Zero-point energy of ²⁰⁵Tl¹²C from local energies

The ⁴Σ⁻ state of ²⁰⁵Tl¹²C, not rotating and with electron spin ignored, is modelled in cm⁻¹ on the whole line by

H = −2.513 d²/dx² + V, V = 19000y² + 600y³ + 1400y⁴, y = 1 − e⁻ˣ < 1.

Here x = 1.3(r − 2.282) for a bond length r in Å, and the reduced mass 11.336 u gives the kinetic coefficient K = 2.513. V was fitted to CCSD(T)/def2-TZVPP energies from 2.00 to 2.79 Å (rms error 2 cm⁻¹ about its unrounded minimum) and made to keep a single well outside that range; the rounded numbers define H.

Enclose the lowest eigenvalue E₀, and test the spectroscopic formulas for ²⁰⁵Tl¹²C against it. All claims are about this model, not about experiment.

Bounds, including any figure marked "at least", are rounded outwards (lower ones down, upper ones up). Slacks and percentages come from the printed numbers.

Expanding, V = 19000(x² − 0.9684x³ + 0.6096x⁴ + …). Perturbation theory then gives levels Y₀₀ + ωₑ(v + ½) − ωₑxₑ(v + ½)², with ωₑ = 2√(2.513·19000) = 437.021739, ωₑxₑ = 2.120909 and Dunham's constant Y₀₀ = 0.058970.

A Morse curve D(y − η)² has levels (2v + 1)√(KD)(1 − η) − K(v + ½)². With D = 18955 and η = −0.00011, V minus that curve is about −0.0002294 − 4.17y + 45y² + 600y³ + 1400y⁴, which is at least −0.068 (lowest at y = 0.029). So

E₀ ≥ √(2.513·18955)·1.00011 − 2.513/4 − 0.068 ≥ 217.57.

For A = d/dx + W(y), H = K A†A + U with U = V − KW² + K(1 − y)dW/dy, so E₀ ≥ min U. A linear W repeats the Morse comparison. A term wy² in W would cancel the 600y³ at w ≈ 1.37, and keeps U bounded below for |w| < √(1400/2.513) = 23.6. Take

W = −0.48424 + 86.98y + 1.37y²,
U ≈ 217.9915 − 0.004045y − 15.7y² + 1.089y³ + 1395y⁴.

U has minima 217.9471 at y = −0.075 and 217.9474 at y = 0.075, so E₀ ≥ 217.947. That removes 80% of the Morse bound's slack. It is still 0.092 under the best upper bound below, 218.0389812. In an uncertified grid solution the discarded K⟨A†A⟩ accounts for 0.00011 cm⁻¹, and the rest is the mean of U above the bound.

From above, take φ = exp(−86.52x − 87e⁻ˣ). Integrating by parts, 174⟨yⁿ⁺¹⟩ = (0.96 − n)⟨yⁿ⟩ + n⟨yⁿ⁻¹⟩, so ⟨y⟩ = 0.005517, ⟨y²⟩ = 0.00574585811, ⟨y³⟩ = 2.9074×10⁻⁵ and ⟨y⁴⟩ = 9.87257×10⁻⁵. The kinetic energy is 2.513·86.52/2, and

E₀ ≤ ⟨H⟩ ≈ 108.712380 + 109.171304 + 0.017444 + 0.138216, at most 218.03935.

The local energy Hφ/φ ≈ 218.052 − 8.745y − 20.9y² + 600y³ + 1400y⁴ has variance σ² = 0.40532. Also V ≥ 19000(y + 0.0004)² − 1, which puts E₁ above 649.1. Temple's inequality, E₀ ≥ ⟨H⟩ − σ²/(E₁ − ⟨H⟩), then lowers ⟨H⟩ by 0.40532/(649.1 − 218.03935) ≈ 0.000940, to E₀ ≥ 218.03840.

Now multiply φ by a polynomial F(y). Any positive ψ gives Barta's bound E₀ ≥ min Hψ/ψ, which is the factorization with W = −ψ′/ψ; a linear program chooses F for it. Temple's bound uses the F of lowest energy (Ritz's). Each slack is the distance below 218.0389812, relative to the anharmonic shift |E₀ − ωₑ/2| = 0.472.

degree ≤ | Barta | slack | Temple | slack | Ritz (upper) | time
0 | 213.70 | 919% | 218.03840 | 0.12% | 218.03935 | 100 ms
2 | 217.65 | 82% | 218.03837 | 0.13% | 218.03930 | 400 ms
4 | 217.90 | 29% | 218.0389763 | 0.0010% | 218.0389823 | 400 ms
6 | 218.0330 | 1.3% | 218.0389811 | 2.1×10⁻⁵% | 218.0389812 | 700 ms
8 | 218.03881 | 0.036% | 218.0389811 | 2.1×10⁻⁵% | 218.0389812 | 2.6 s

Barta's certificate for degree ≤ 6 is F = 1 + 0.004688y + 0.0038y² − 0.4442y³ − 1.14y⁴ − 0.71y⁵ + 1.29y⁶. Its local energy dips to 218.03330 at y = −0.152, 218.03306 at y = −0.015 and 218.03302 at y = 0.111, while φ has an rms width of 0.076 in y. Sturm's theorem shows that neither F nor (H − 218.033)(Fφ)/φ has a root with y ≤ 1.

Barta's bound passes Temple's for φ alone at degree 8. For ²⁰⁵Tl¹²C the best enclosure is 218.0389811 ≤ E₀ ≤ 218.0389812 cm⁻¹. Hence ωₑ/2 = 218.511 is too high by at least 0.47, ωₑ/2 − ωₑxₑ/4 = 217.9806 is too low by at least 0.058 and ωₑ/2 − ωₑxₑ/4 + Y₀₀ = 218.039612 is too high by at least 0.00063.

Gaps and ratios use the printed bounds unless stated. Intermediate decimals and uncertified values are each rounded from full precision. The final lower bound is the table's at degree 6, and the worked certificates are lower rungs.